Testing the harmonic approximation for a well between two plateaus

A particle on the line has H = −d²/dx² + V with V = 36 tanh⁴x − 4 tanh²x − (1/4) tanh x (ħ²/2m = 1). E₀ is its lowest energy. Let C be the estimate of E₀ from the harmonic approximation at the minimum of V. Prove or refute the claim E₀ ≥ C.

Bounds are rounded outwards (lower ones down, upper ones up), and in the proof C is rounded towards E₀. Gaps and percentages come from the rounded numbers as printed.

Put t = tanh x ∈ (−1, 1), so that t′ = 1 − t² and V = 36t⁴ − 4t² − t/4, which tends to 129/4 on the left and 127/4 on the right.

V has its least value −11/64 at t = 1/4, where its second derivative in x is 4275/256. So C = −11/64 + √(4275/512) = 15√38/32 − 11/64 > 2.71.

Take ψ = φ = sech⁴x, so that ψ′/φ = −4t. Averaging over the normalized φ², (n + 8)⟨tⁿ⁺¹⟩ = n⟨tⁿ⁻¹⟩, so ⟨t⟩ = 0, ⟨t²⟩ = 1/9 and ⟨t⁴⟩ = 1/33. Then
  kinetic = ⟨16t²⟩ = 16/9
  potential = ⟨36t⁴ − 4t² − t/4⟩ = 12/11 − 4/9 = 64/99
and E₀ ≤ 16/9 + 64/99 = 80/33 < 2.43. That is less than C, so the claim is false.

A valid lower bound. For real W(x), integrating ‖ψ′ + Wψ‖² by parts gives H = A†A + U, with A = d/dx + W and U = V + W′ − W². As A†A ≥ 0, E₀ ≥ inf U, and a number lies under U if the difference can be written with no negative term. With W = bt³ + at, U = −b²t⁶ + (−2ab − 3b + 36)t⁴ + (−a² − a + 3b − 4)t² − t/4 + a, and inf U is largest near a = 2.29 and b = 3.15. For W = 25t³/8 + 9t/4,
  W′ = −75t⁴/8 + 57t²/8 + 9/4 and W² = 625t⁶/64 + 225t⁴/16 + 81t²/16
  U = −625t⁶/64 + 201t⁴/16 − 31t²/16 − t/4 + 9/4
  U − 2707/1296 = (t − 1/3)²[(t + 1/3)²[(625/64)(t + 1)(1 − t) + 361/576] + 121/864] + (203/576)(t − 2/9)² ≥ 0
so E₀ ≥ 2707/1296 > 2.08.

So 2.08 ≤ E₀ ≤ 2.43, a gap of 14% of the zero-point energy (2.50). Numerically (uncertified) E₀ ≈ 2.331. On the same scale the lower bound misses it by 10%, and the upper by 4.0%. C ≈ 2.718 lies above the numerical E₀ by 15% of that scale.